A lower bound worked in full for H₃SiOH⁺, (3e, 3o)

The model geometry is Cs, with these bond lengths in Å: Si–O 1.62; O–H1 0.97; Si–H2, Si–H4 1.56; Si–H3 1.47. Angles: H3–Si–O 121°, H2–Si–O 105°, H1–O–Si 131°. Dihedrals: H2–Si–O–H1 140°, H3–Si–O–H1 0°. H is the Coulomb Hamiltonian of 3 electrons in the 3 natural orbitals of a ²A″ CASSCF/cc-pVDZ solution, with 11 inner orbitals (9 a′, 2 a″) kept full.

Orbitals (Cs labels; main atomic weights):
1 (a′): σ(O–H1); O 2p 61%, H1 1s 27%
2 (a″): σ(Si–H2, Si–H4); H2/H4 1s 67%, Si 3p 23%
3 (a′): σ*(O–H1); H1 1s 63%, O 2p 20%

With E_pq = Σ_σ a†_pσ a_qσ, and leaving out the constant energy of the nuclei and inner orbitals, H = Σ h_pq E_pq + ½ Σ (pq|rs)(E_pq E_rs − δ_qr E_ps). The integrals below, rounded to whole millihartrees (mEh), define this finite model, whose lower bounds say nothing about the continuum. Those not related to them by permutation symmetry are zero.
h₁₁ = −2110, h₂₂ = −1199, h₃₃ = −969, h₁₃ = −142
(11|11) = 802, (22|22) = 431, (33|33) = 832, (11|22) = 228, (11|33) = 783, (22|33) = 213
(12|12) = 4, (13|13) = 210, (23|23) = 2
(11|13) = 106, (12|23) = 2, (13|22) = 33, (13|33) = 66

Enclose its lowest doublet energy E by a trial state and a certificate short enough to check.

Energy bounds are rounded outwards (lower ones down, upper ones up), and floors on eigenvalues are rounded down. Gaps come from the printed energies.

The determinant Φ with occupations |210⟩ has E₀ = 2h₁₁ + h₂₂ + (11|11) + 2(11|22) − (12|12) = −4165. These orthogonal functions have its spin:
E₃₁²Φ/2, with coupling to Φ (13|13) = 210, lies −2h₁₁ + 2h₃₃ − (11|11) + (33|33) − 2(11|22) + 2(22|33) + (12|12) − (23|23) = 2284 above it
On Φ and these, H − E₀ has the lower triangle [0; 210, 2284]. The coefficients 1, −0.09 give E ≤ −4165 − 19.2996/1.0081 ≤ −4184.14. Full CI, which is numerically exact, gives E ≤ −4184.155, so the correlation energy E₀ − E is 19.155 mEh.

On 3 electrons, H is a sum over pairs of K = (h + h′)/2 + v, where h and h′ act on the pair's two electrons and v is their repulsion. A doublet has on average 1.5 singlet and 1.5 triplet pairs. Each costs at least K's lowest eigenvalue for its spin (the D condition). The normalized pair 11 has 2×(−2110)/2 + 802 = −1308.0, and 12 has (−2110 − 1199)/2 + 228 ± 4. Here are K's blocks, as rounded lower triangles, each with a floor on its eigenvalues that was proved by exact elimination.
Singlet 11, 13, 22, 33: [−1308.0; 49.5, −546.5; 4.0, 2.8, −768.0; 210.0, −7.1, 2.0, −137.0] ≥ −1347.7
Singlet 12, 23: [−1422.5; −36.0, −869.0] ≥ −1424.9
Triplet 12, 23: [−1430.5; 40.0, −873.0] ≥ −1433.4
Triplet 13: −966.5
So E ≥ −1.5×1424.9 − 1.5×1433.4 ≥ −4287.5, a gap of 540% of the correlation energy.

Holes give the Q condition. The full shell has the Fock elements F₁₁ = −2110 + 802 + 2×228 − 4 + 2×783 − 210 = 500, F₂₂ = −1199 + 431 + 2×228 − 4 + 2×213 − 2 = 108, F₃₃ = −969 + 832 + 2×783 − 210 + 2×213 − 2 = 1643 and F₁₃ = 94, and the energy tr(h + F) = −2027. Its 3 holes have −F for h and the same repulsion, and form 1.5 singlet and 1.5 triplet pairs.
Singlet 11, 13, 22, 33: [302.0; 83.4, −78.5; 4.0, 2.8, 323.0; 210.0, 26.9, 2.0, −811.0] ≥ −849.5
Singlet 12, 23: [−72.0; −12.0, −660.5] ≥ −660.8
Triplet 12, 23: [−80.0; 16.0, −664.5] ≥ −665.0
Triplet 13: −498.5
So E ≥ −2027 − 1.5×849.5 − 1.5×665.0 ≥ −4298.8, a gap of 599%.

Subtracting squares first does better. Let γ_pq = ⟨E_pq⟩ and Γ_pq,rs = Σ_στ ⟨a†_pσ a†_qτ a_sτ a_rσ⟩ = Γ_qp,sr = Γ_rs,pq in a real state, so that ⟨H⟩ = Σ h_pq γ_pq + ½ Σ (pr|qs) Γ_pq,rs. ‖B‖² is ⟨B†B⟩ summed over any spin components, P†_pq = a†_p↑a†_q↓ + a†_q↑a†_p↓ (one term if p = q), and σ_pq = a†_p σ a_q with Pauli's matrices.
s₁ = ‖P†₂₂‖² = 1 − γ₂₂ + 0.5Γ₂₂,₂₂
s₂ = ‖σ₁₃ − 0.09σ₃₁ − 0.07σ₁₁‖² = 0.039γ₁₁ + 3γ₃₃ − 0.42γ₁₃ − 0.0147Γ₁₁,₁₁ − 2.0162Γ₁₃,₁₃ − 1.0081Γ₁₃,₃₁ + 0.3822Γ₁₁,₁₃ + 0.54Γ₁₁,₃₃

In ⟨H⟩ − 233.4s₁ − 366.4s₂, these coefficients change:
constant: −233.4
γ₁₁: −2110 − 0.039×366.4 ≈ −2124.29
γ₂₂: −1199 + 233.4 = −965.6
γ₃₃: −969 − 3×366.4 = −2068.2
γ₁₃: −284 + 0.42×366.4 ≈ −130.11
Γ₁₁,₁₁: 401 + 0.0147×366.4 ≈ 406.39
Γ₁₃,₁₃: 783 + 2.0162×366.4 ≈ 1521.74
Γ₁₃,₃₁: 210 + 1.0081×366.4 ≈ 579.37
Γ₂₂,₂₂: 215.5 − 0.5×233.4 = 98.8
Γ₁₁,₁₃: 212 − 0.3822×366.4 ≈ 71.96
Γ₁₁,₃₃: 210 − 0.54×366.4 ≈ 12.14
Sharing each, unrounded, among its equal moments gives new integrals, and a new K.
Singlet 11, 13, 22, 33: [−1311.52; 4.88, 4.86; 4.00, 2.83, −768.00; 12.14, 47.34, 2.00, −1236.20] ≥ −1313.46
Singlet 12, 23: [−1312.94; 2.47, −1301.90] ≥ −1313.48
Triplet 12, 23: [−1320.94; 1.53, −1305.90] ≥ −1321.10
Triplet 13: at least −1153.88
So E ≥ −233.4 − 1.5×1313.48 − 1.5×1321.10 = −4185.27, a gap of 5.8%, and with the short trial state −4185.27 ≤ E ≤ −4184.14.

What each square buys, with the weights optimized afresh each time:
square | E ≥ with those up to it | E ≥ with all but it
s₁ | −4210.2 | −4287.3
s₂ | −4185.3 | −4210.2

A semidefinite program over all squares of aa, a†a† and a†a (DQG) certifies −4184.160 (a gap of 0.026%, in 0.04 s). Adding T1 and T2′, the sums of two squares of cubic operators whose three-electron terms cancel, gives −4184.156 (exact but for rounding).